Free energy of the spin-½ Heisenberg antiferromagnet on the triangular lattice with two types of bond at T = 8

The infinite triangular lattice has sites A, B and C in each cell (x,y). With a bare letter meaning cell 0, the bonds of type 1 are the translates of A–B, A–B(−1,0), A–B(0,−1), A–C, A–C(0,−1) and A–C(1,−1); those of type 2 are the translates of B–C, B–C(1,0) and B–C(1,−1). Each site has Pauli matrices σ = (X, Y, Z), and H is the sum of σᵢ·σⱼ over bonds of type 1 and 2 σᵢ·σⱼ over bonds of type 2. Bound f = −T ln tr e^(−H/T) per site.

Bounds are rounded outwards (lower ones down, upper ones up). Gaps and their scale Δ come from the printed numbers, and Δ is rounded up.

Cover the lattice with copies of a tile of N sites. The product of their Gibbs states gives Nf ≤ −T ln tr e^(−H_tile/T) + ⟨cut bonds⟩ (Gibbs–Bogoliubov). For a lower bound, put bonds related by H's symmetries in one class, and divide each coupling in the tile by the share of its class that the tiles keep. H is then the mean of that tiling's symmetric images, and as f is concave in H, Nf is at least the scaled tile's free energy.

The tile 1 = A, 2 = B, 3 = C has these levels.
total spin 1/2: −6, −2
total spin 3/2: 4
The trace is 2e^(3/4) + 2e^(1/4) + 4e^(−1/2) ≈ 9.2282, and the cut bonds average zero, so f ≤ −5.9260. Scaling 1–2, 1–3, 2–3 by 3 makes the trace 2e^(9/4) + 2e^(3/4) + 4e^(−3/2) ≈ 24.102, so f ≥ −8.4862.

These are the bounds from the tiles found to keep the most squared coupling, with times that leave out that search.
N | bonds kept | f ≥ | f ≤ | time
3 | 3 of 9 | −8.4862 | −5.9260 | 0.01 s
6 | 9 of 18 | −7.5032 | −6.0925 | 0.02 s
9 | 16 of 27 | −7.1013 | −6.2261 | 0.06 s
12 | 24 of 36 | −7.0232 | −6.2484 | 3 s

Now order the sites by y, then x, then letter. Give each a shield, a few earlier sites, and let h be its bonds to earlier sites. By strong subadditivity, f is at least the mean over sites of ⟨h⟩ − T[S(site and shield) − S(shield)]. Each term alone is at least −T ln λmax(R), where R is e^(−h/T) traced over the site.
A has the earlier neighbours B(−1,0), C(1,−1), C(0,−1), B(0,−1), and R has eigenvalues 2.000 (×2), 2.138 (×9), 2.421 (×5). Its shield then grows by C(2,−1), C(−1,0).
B has the earlier neighbours A, C(1,−1), and R has eigenvalues 2.061, 2.354 (×3). Its shield then grows by B(−1,0), C(2,−1), B(1,−1), C(−1,0).
C has the earlier neighbours B, A, B(−1,0), and R has eigenvalues 2.051 (×2), 2.371 (×2), 2.834 (×4). Its shield then grows by C(−1,0), C(2,−1), C(−2,0).
So −(8/3) ln(2.421 × 2.354 × 2.834) gives f ≥ −7.42. The Markov entropy decomposition instead minimizes that mean over density matrices that agree wherever their images under H's symmetries overlap, with shields grown to k sites. Its gap to the best tiling's f ≤ −6.2484 is given relative to Δ = 1.05, the most that the best lower bound lets f lie below −T ln 2.
k | unknown averages | f ≥ | gap/Δ | time
2 | 15 | −6.7774 | 50% | 0.3 s
3 | 15 | −6.6160 | 35% | 0.2 s
4 | 51 | −6.6014 | 34% | 0.5 s
5 | 247 | −6.5913 | 33% | 3 s
6 | 973 | −6.5887 | 32% | 14 s

These are some uncertified averages in the density matrices that attain those bounds.
average | k = 2 | k = 3 | k = 6
⟨XX⟩ on A, B | −0.082 | −0.076 | −0.078
⟨XX⟩ on B, C | −0.302 | −0.269 | −0.250
⟨ZZ⟩ on B(−1,0), C(1,−1) | −0.211 | −0.132 | −0.019
⟨ZZ⟩ on B(−1,0), B(0,−1) | 0.329 | 0.103 | 0.059

For comparison, the high-temperature series −T ln 2 − 9T⁻¹ + 2T⁻² + (113/2)T⁻³ is no bound. It is set beside the bounds on f here.
T | k = 5 ≥ | tiles ≤ | series
32 | −22.460 | −22.367 | −22.458
16 | −11.639 | −11.459 | −11.631
8 | −6.592 | −6.248 | −6.529
4 | −4.604 | −3.987 | −4.015
2 | −4.094 | −3.154 | 1.676